Entropy of a four-state model with exclusions on the square lattice

Each site of the infinite square lattice is in one of the states a, b, c, d. Nearest neighbours may not form the pairs ad, bb, cc, cd or dd, in either order. All allowed configurations have weight 1. Bound κ = lim Z^(1/N), where Z sums these weights on a rectangle of N sites with free boundaries. The entropy per site is ln κ.

Bounds are rounded outwards (lower ones down, upper ones up). Gaps and percentages come from the printed numbers.

Let λₙ and μₙ be the growth factors of Z per row on an open strip and on a cylinder, with rows of n sites. Building Z column by column instead uses a matrix S that is symmetric, because the weights are mirror symmetric. Rayleigh's principle for S, with half of a strip as trial vector, gives κ^(n−m) ≥ λₙ/λₘ for odd m < n, and tr Sⁿ gives κⁿ ≤ μₙ for even n (Calkin–Wilf).

Each growth factor is the top eigenvalue of a transfer matrix T. Rows equivalent under spatial symmetry form one class. Entry (i, j) sums the weights of all rows of class j that can follow one of class i. Rows that are forbidden, or that nothing can follow, are left out.

Strip of 1, on a, b, c, d: T = [1 1 1 0; 1 0 1 1; 1 1 0 0; 0 1 0 0] has the characteristic factor x⁴ − x³ − 4x² + 1, so λ₁ ≈ 2.5231.
Strip of 2, on aa, ab, ac, bc, bd: T = [1 2 2 2 0; 1 1 2 1 1; 1 2 1 1 0; 1 1 1 1 1; 0 1 0 1 1] maps (15, 12, 11, 10, 5) to (81, 64, 60, 53, 27), so 53/10 ≤ λ₂ ≤ 60/11. Numerically, λ₂ ≈ 5.3747. Closing it changes nothing, so μ₂ = λ₂.
Strip of 3, on aaa, aab, aac, aba, abc, abd, aca, acb, bab, bac, bcb, bdb, cac, cbc, cbd, dbd: T = [1 2 2 1 2 0 1 2 1 2 1 0 1 1 0 0; 1 1 2 1 2 1 1 1 0 1 0 0 1 1 1 0; 1 2 1 1 1 0 1 2 1 1 1 0 0 0 0 0; 1 2 2 0 0 0 1 2 1 2 1 1 1 0 0 0; 1 2 1 0 0 0 1 2 1 1 1 1 0 0 0 0; 0 1 0 0 0 0 0 1 1 1 1 1 0 0 0 0; 1 2 2 1 2 0 0 0 1 2 0 0 1 1 0 0; 1 1 2 1 2 1 0 0 0 1 0 0 1 1 1 0; 1 0 2 1 2 2 1 0 0 0 0 0 1 1 2 1; 1 1 1 1 1 1 1 1 0 1 0 0 0 0 0 0; 1 0 2 1 2 2 0 0 0 0 0 0 1 1 2 1; 0 0 0 1 2 2 0 0 0 0 0 0 0 1 2 1; 1 2 0 1 0 0 1 2 1 0 1 0 0 0 0 0; 1 2 0 0 0 0 1 2 1 0 1 1 0 0 0 0; 0 1 0 0 0 0 0 1 1 0 1 1 0 0 0 0; 0 0 0 0 0 0 0 0 1 0 1 1 0 0 0 0] maps (50, 39, 37, 40, 32, 15, 39, 32, 33, 27, 30, 17, 29, 27, 13, 7) to (582, 449, 430, 468, 375, 178, 449, 378, 386, 311, 347, 194, 334, 311, 151, 80), so 194/17 ≤ λ₃ ≤ 178/15. Numerically, λ₃ ≈ 11.624.
Cylinder of 3, on aaa, aab, aac, abc: T = [1 3 3 6; 1 2 3 4; 1 3 2 4; 1 2 2 3] has the characteristic factor x³ − 9x² − 5x + 1, so μ₃ ≈ 9.5145.
Cylinder of 4, on aaaa, aaab, aaac, aabc, abab, abac, abcb, abdb, acac, acbc, bcbc, bcbd, bdbd: T = [1 4 4 8 2 4 4 0 2 4 2 0 0; 1 3 4 6 1 3 2 1 2 3 1 1 0; 1 4 3 6 2 3 3 0 1 2 1 0 0; 1 3 3 5 1 2 2 1 1 2 1 1 0; 1 2 4 4 1 2 2 2 2 2 1 2 1; 1 3 3 4 1 3 1 1 1 1 0 0 0; 1 2 3 4 1 1 2 2 1 2 1 2 1; 0 1 0 2 1 1 2 2 0 1 1 2 1; 1 4 2 4 2 2 2 0 1 2 1 0 0; 1 3 2 4 1 1 2 1 1 2 1 1 0; 1 2 2 4 1 0 2 2 1 2 1 2 1; 0 1 0 2 1 0 2 2 0 1 1 2 1; 0 0 0 0 1 0 2 2 0 0 1 2 1] maps (43, 34, 33, 28, 29, 24, 25, 13, 27, 24, 23, 12, 7) to (985, 770, 749, 634, 664, 546, 580, 297, 611, 549, 523, 273, 159), so 611/27 ≤ μ₄ ≤ 580/25. Numerically, μ₄ ≈ 22.766.

Each eigenvalue lies between a Rayleigh quotient and the largest ratio (Tv)ᵢ/vᵢ of a positive vector (Collatz–Wielandt), and what follows uses those enclosures unrounded, or the exact values. The table takes the best m, and gives the least gap so far in ln κ over the entropy, Δ ≈ 0.774 per site. The time at n = 5 includes finding μ₅.
n | m | κ ≥ | κ ≤ | gap/Δ | time
2 | 1 | 2.1301 | 2.3184 | 11% | <0.01 s
3 | 1 | 2.1463 | – | 10% | <0.01 s
4 | 3 | 2.1664 | 2.1844 | 1.1% | <0.01 s
5 | 3 | 2.1669 | – | 1.0% | 0.02 s
6 | 5 | 2.1676 | 2.1714 | 0.23% | 0.06 s
7 | 5 | 2.1677 | – | 0.22% | 0.06 s
8 | 7 | 2.16776 | 2.16877 | 0.060% | 2 s
9 | 7 | 2.16777 | – | 0.060% | 2 s

Parity matters here: μ₃^(1/3) = 2.119 is below κ.

Altogether 2.16777 ≤ κ ≤ 2.16877, so 0.77369 ≤ ln κ ≤ 0.77417. Averaging each interaction independently, like Pauling, gives κ ≈ 4 × (9/16)² = 1.2656, whose logarithm lies 70% of Δ below the lower bound.